Stark shift of 1,1-difluorocyclobutane at 80 kV/cm

Treat 1,1-difluorocyclobutane (SMILES FC1(F)CCC1), in one puckered conformation, as a rigid rotor with principal axes a, b and c, ignoring nuclear spin and any torsion or inversion (whose tunnelling can average away a component of a real dipole). Its calculated dipole (B3LYP/def2-SVPD) is 2.49 D along the a axis and 0.46 D along the b axis. With no angular momentum about the field, a state is a function of the field's direction n = (x, y, z) in the frame (a, b, c). In GHz, with its rounded rotational constants, a coupling of 0.5034 per D·kV/cm and L = −i n×∇ on the unit sphere,

H = 5.55 L_x² + 3.19 L_y² + 3.01 L_z² − 100x − 19y.

Bound its lowest eigenvalue E, and how well 80 kV/cm orients the dipole. All claims are about this model, not about experiment.

Bounds, including derived ones and any figure marked "at least", are rounded outwards (lower ones down, upper ones up), and the field term's minimum is rounded down. Gaps and percentages come from the printed bounds.

The field term alone gives E ≥ −101.789. To use the kinetic energy, take Barta's bound E ≥ min Hψ/ψ with ψ = exp(k·n). The linear part of this local energy is (6.2k_x − 100)x + (8.56k_y − 19)y, when k_z = 0, and the rest is −5.55(n×k)_x² − 3.19(n×k)_y² − 3.01(n×k)_z². Cancelling the linear part, with k ≈ (16.1, 2.22, 0), proves E ≥ −858, worse than before. The better choice k = (3.65, 0.64, 0) has

Hψ/ψ ≈ −77.37x − 13.522y − 1.233x² + 14.063xy − 40.101y² − 44.772z².

Add 44.78(x² + y² + z² − 1), which is zero, and complete the squares:

43.55(x + 0.1615y − 0.8883)² + 3.544(y − 0.1452)² + 0.007945z² − 79.22.

Done in exact fractions, this gives E ≥ −79.23.

From above, k = (3.97, 0.7, 0) has |⟨n⟩| = coth 2|k| − 1/(2|k|) = 0.8759689, with |k| = 4.031241, and energy (0.8759689/4.031241)(3.1·3.97² + 4.28·0.7² − 100·3.97 − 19·0.7). Hence E ≤ −78.083.

For a convergent ladder, keep the spherical harmonics up to J, and within the rest replace the field term by its minimum, about −101.789. That lowers H and leaves only shell J + 1 coupled; higher shells lie above 3.01(J + 2)(J + 3) − 101.789. At J = 0 the coupled levels solve E = −100²/[3(−95.6 − E)] − 19²/[3(−93.2 − E)], the rest of shell 1 lies at −93.0, and the bound is the least of all these.

J | lower | Ritz (upper) | gap/|E| | time
0 | −124 | 0 | 159% | 4 ms
1 | −114 | −55 | 76% | 6 ms
2 | −99 | −72 | 35% | 6 ms
3 | −83.1 | −76.8 | 8.1% | 5 ms
4 | −78.44 | −77.93 | 0.65% | 9 ms
5 | −78.130 | −78.097 | 0.042% | 8 ms
6 | −78.1142 | −78.1126 | 0.0020% | 10 ms
7 | −78.113553 | −78.113504 | 6.3×10⁻⁵% | 10 ms
8 | −78.113537 | −78.113535 | 2.6×10⁻⁶% | 20 ms

So the exponentials miss E by 1.4% from below and 0.039% from above, and the ladder passes them at J = 4 and J = 5. Second-order perturbation theory, −(100²/6.2 + 19²/8.56)/3 = −552, is too low by at least 470. Harmonic libration about the field, with quanta 24.75 and 25.81, gives half their sum less 101.789, or −76.51, too high by at least 1.6. Taken alone, the dipole along a gives [−76.679, −76.678] and the dipole along b gives [−8.5447, −8.5446]; their sum is too low by at least 7.1.

E is concave in the field, and its slope against the relative field is −√(100² + 19²)⟨cos⟩, for the angle between dipole and field. At 79.2 and 80.8 kV/cm it is at least −77.22252 and −79.0052, against at most −78.11353 midway. So (−77.22252 + 78.11353)/0.01 ≤ √(100² + 19²)⟨cos⟩ ≤ (−78.11353 + 79.0052)/0.01, and for 1,1-difluorocyclobutane ⟨cos⟩ lies in [0.87535, 0.87600]. The last Ritz state has ⟨n⟩ = (0.863, 0.15, 0), uncertified, for a dipole along (0.982, 0.187, 0). The next eigenvalue of this H, 6.2 above E without a field, lies in [−50.99480, −50.99478] by the last row's matrices, which is 27.1187 to 27.1188 above it.

Gaps and ratios use the printed bounds unless stated. Intermediate decimals and uncertified values are each rounded from full precision. The comparisons with E use the table's best bounds, which are tighter than the worked exponentials'.